³²Al in the d5/2–s1/2–d3/2 shell model with a contact force

³²Al is modelled as five protons and eleven neutrons outside an inert ¹⁶O core, in the finite basis of the orbits 0d5/2, 1s1/2 and 0d3/2 at ε = 0, 0.9 and 5.1 MeV. They interact only through the contact force −C b³ δ(r₁ − r₂), for oscillator orbitals of length b, with C = 80 MeV. Bound the ground-state energy E, the lowest of 1,290 levels.

Bounds are rounded outwards (lower ones down, upper ones up). Gaps come from the printed numbers, and each set of other percentages is rounded to sum to 100%, counting any unlisted rest.

Diagonal elements of the interaction V, in MeV:
d5/2–d5/2, J = 0…5: −4.00, −2.17, −0.91, −1.22, −0.38, −1.90
d5/2–s1/2, J = 2, 3: −0.63, −1.59 (T = 0) and −0.95, 0 (T = 1)
d5/2–d3/2, J = 1…4: −4.80, −1.90, −0.99, −1.90 (T = 0) and 0, −0.46, 0, −1.52 (T = 1)
s1/2–s1/2, J = 0, 1: −3.25, −3.25
s1/2–d3/2, J = 1, 2: −1.59, −0.95 (T = 0) and 0, −0.63 (T = 1)
d3/2–d3/2, J = 0…3: −2.67, −1.60, −0.53, −1.60
Between J = 0 pairs in d5/2, s1/2, d3/2, V ≈ [−4.00, −1.37, −3.27; −1.37, −3.25, −1.12; −3.27, −1.12, −2.67].

Average over all determinants of protons (d5/2)⁵, neutrons (d5/2)⁶ (s1/2)² (d3/2)³. Pair counts times means of the unrounded V, isospin 0 then 1, are 17.5·(−1.7143) + 37.5·(−0.8000) for d5/2–d5/2, 5·(−1.1905) + 17·(−0.3968) for d5/2–s1/2, 7.5·(−2.0000) + 25.5·(−0.6667) for d5/2–d3/2, 1·(−3.2540) for s1/2–s1/2, 6·(−0.3968) for s1/2–d3/2 and 3·(−0.8889) for d3/2–d3/2. With Σε = 17.1, this centroid gives E ≤ −95.90.

H is the sum over 120 pairs of V + (ε₁ + ε₂)/15, whose lowest eigenvalues, with their (J, T), are at least −7.187 (0, 1), −7.179 (1, 0), −2.848 (3, 0), −2.726 (2, 1), −2.643 (2, 0) and −2.516 (1, 0). So E ≥ 120·(−7.187) ≥ −862.44. By Yang's bound one pair state holds at most 16·10/(2·24) = 10/3 pairs, so filling the multiplets gives E ≥ 10·(−7.187) + 10·(−7.179) + (70/3)·(−2.848) + 50·(−2.726) + (50/3)·(−2.643) + 10·(−2.516) ≥ −415.63.

Minimizing ⟨H⟩ over two-body density matrices that obey necessary conditions gives a lower bound. Coupled to good angular momentum, the matrix has 63 entries, with ⟨T²⟩ ≥ 12. D, Q and G require ⟨O†O⟩ ≥ 0 for O = aa, a†a† and a†a, and T1 and T2 require ⟨O†O + OO†⟩ ≥ 0 for a†a†a† and a†a†a, in blocks labelled by the rank and isospin of O. Where a row's optimum clearly violates a block not yet imposed, one is named. The last row gives up isospin averaging, to fix exactly Z = 5 valence protons.
conditions | blocks, largest size | E ≥ | gap | violated eigenvalue | time
D | 10, 5 | −862.40 | 17048% | G(1, 0): −10 | 30 ms
DQ | 20, 5 | −269.04 | 3773% | G(1, 0): −2.6 | 50 ms
DG | 22, 8 | −123.35 | 514% | Q(3, 0): −0.25 | 80 ms
DQG | 32, 8 | −112.99 | 282% | T2(3/2, 1/2): −0.17 | 90 ms
+T1 | 45, 22 | −112.97 | 282% | T2(3/2, 1/2): −0.19 | 0.2 s
+T2 | 60, 66 | −108.46 | 181% | – | 1 s
+sharp Z | 64, 130 | −103.34 | 66% | – | 23 s
From above, Hartree–Fock (0.2 s) gives −96.82 and diagonalization (1,290 states, 0.3 s) gives −100.37. So −103.34 ≤ E ≤ −100.37 MeV, with the lower bound from the +sharp Z row, whose own certificate isn't printed. Gaps to that upper bound are shares of 4.47 MeV, the trial state's gain below the centroid.

In the trial state, the DQG certificate's squares make up its gap of 12.62 MeV (G 51%, Q 49%). Of its 12 G blocks, these matter most. Listed, from unrounded values, are the lowest eigenvalue at the DQ optimum, the MeV lost if the block is dropped, its squares' value in the trial state, and the main transitions in its leading square.
block | eigenvalue | loss | value | transitions
(1, 0) | −2.56 | 21 | 3.31 | 48% d3/2→d5/2, 20% d5/2→d5/2, 14% s1/2→s1/2
(3, 0) | −2.56 | 7.5 | 1.66 | 59% d3/2→d5/2, 18% d3/2→d3/2, 17% d5/2→d5/2
(2, 0) | −2.09 | 6.8 | 1.47 | 45% s1/2→d5/2, 42% d3/2→s1/2, 9% d5/2→s1/2

The orbits' occupations (uncertified), and the number of pairs in the fullest J = 0 isotriplet, with I the total spin:
optimum | d5/2 | s1/2 | d3/2 | pairs | ⟨I²⟩
DQ | 8.56 | 2.86 | 4.58 | 28.93 | −262.7
DQG | 9.19 | 2.58 | 4.24 | 2.39 | 0.4
+T1 | 9.03 | 2.53 | 4.44 | 2.20 | 0.4
+T2 | 9.35 | 2.86 | 3.79 | 2.88 | 0.7
Hartree–Fock | 10.61 | 2.29 | 3.10 | 2.38 | 8.4
diagonalization | 10.06 | 2.61 | 3.34 | 2.46 | 2.0

The lowest level of each of these spins, with the same H, has these two lower bounds and upper bound:
I | DQG | +T2, proton number fixed exactly | E ≤
0 | −112.94 | −103.08 | −97.42
1 | −112.90 | −103.29 | −100.37
2 | −112.50 | −102.85 | −99.81
3 | −111.77 | −101.98 | −99.46
4 | −110.65 | −100.60 | −99.21
5 | −109.19 | −98.69 | −95.58
6 | −107.42 | −96.06 | −94.66
These figures can't order I = 0, 2, 3 or 4 against I = 1. Above the I = 1 level, I = 5 lies at 1.68 to 7.71 and I = 6 lies at 4.31 to 8.63 MeV.